Diffusion coefficient of an exclusion process with neighbour-dependent hopping

Each site of an infinite chain is empty (0) or holds a particle (1). Strings of adjacent sites change at these rates:
0100 ⇌ 0010: 1 both ways
0101 ⇌ 0011: 1 both ways
1100 ⇌ 1010: 1 both ways
In equilibrium the sites are independent, and 0, 1 have probabilities 1/2, 1/2. Particles are conserved, so there is no gap: if nothing else is conserved, hydrodynamics predicts that a wave of small wave number k relaxes at the rate Dk². Bound the Green–Kubo coefficient D.

Bounds are rounded outwards (lower ones down, upper ones up). Percentages come from the printed bounds, and the one after “at least” is rounded down.

The density is 1/2, and the particle number's variance per site is χ = 1/4. By the Varadhan–Spohn formula, Dχ is the infimum of ΣPc(d + δG)². The sum is over the forward moves, of probability P, rate c and particle displacement d, and δG is the change in any weighted count G of local patterns. G = 0 gives Dχ ≤ (1/16) + (1/16) + (1/16) = 3/16, so D ≤ 3/4.

Upper bounds. Let N count a pattern, with * for any site. Scaling one count optimally removes b²/A, where b = ΣPc·d·δG and A = ΣPc·δG². For G = N(1*11) − N(11*1), the flux Pc splits by (d, δG) as (1, −1): 9/128, (1, 0): 21/256, (1, 1): 1/32, (1, 2): 1/256. The distinct gains from a pattern of up to 4 sites that contains no 0, alone or less its mirror image:
G | b | A | D ≤
N(1*11) | −1/64 | 1/16 | 0.7344
N(1*11) − N(11*1) | −1/32 | 15/128 | 0.7167

Lower bounds. Take other reversible rates a, of either sign, on the same moves, such that forward minus backward rates in a window equal h(window less its last site) − h(window less its first). Then ΣPa·δG = 0 for every G, and Cauchy–Schwarz gives Dχ ≥ (ΣPad)²/Σ(Pa²/c).
With each rule padded to 4 sites, take a = 2 for 0100→0010, 1 for 0101→0011, 1 for 1100→1010. Then h = 2[*1*] − [*11] + [1*1] − [11*], where brackets test a pattern. So Dχ ≥ (1/4)²/(3/8), and D ≥ 2/3.
With each rule padded to 6 sites, take a = 5 for 001000→000100, 6 for 001001→000101, 6 for 101000→100100, 7 for 101001→100101, 3 for 001010→000110, 3 for 001011→000111, 4 for 101010→100110, 4 for 101011→100111, 3 for 011000→010100, 4 for 011001→010101, 3 for 111000→110100, 4 for 111001→110101. Then h = 5[**1**] + [**1*1] − 2[**11*] − [**111] − [*1**1] + 3[*1*1*] + [*1*11] − 2[*11**] − [*111*] − [1**1*] + [1*1**] + [11*1*] − [111**]. So Dχ ≥ (13/16)²/(123/32), and D ≥ 169/246.

Optimizing over all patterns, or all such rates, within a window:
sites | independent choices of a | D ≥ | D ≤ | seconds
2 | – | – | 0.7500 | <0.01
3 | – | – | 0.7500 | <0.01
4 | 1 | 0.6666 | 0.7167 | <0.01
5 | – | – | 0.7154 | 0.01
6 | 2 | 0.6874 | 0.71475 | 0.03
7 | – | – | 0.71462 | 0.1
8 | 5 | 0.7122 | 0.71457 | 0.7
10 | 14 | 0.71395 | – | 1

So 0.71395 ≤ D ≤ 0.71457, a width of 0.087% of the upper bound. The uncorrelated estimate G = 0 is too high by at least 4.9%. With the same rates at other densities (a on 8 sites, G on 7):
density | bound from G = 0 | D ≥ | D ≤
1/10 | 0.9900 | 0.9838 | 0.9845
1/4 | 0.9375 | 0.9132 | 0.9154
3/4 | 0.4375 | 0.4184 | 0.4191
9/10 | 0.1900 | 0.1858 | 0.1859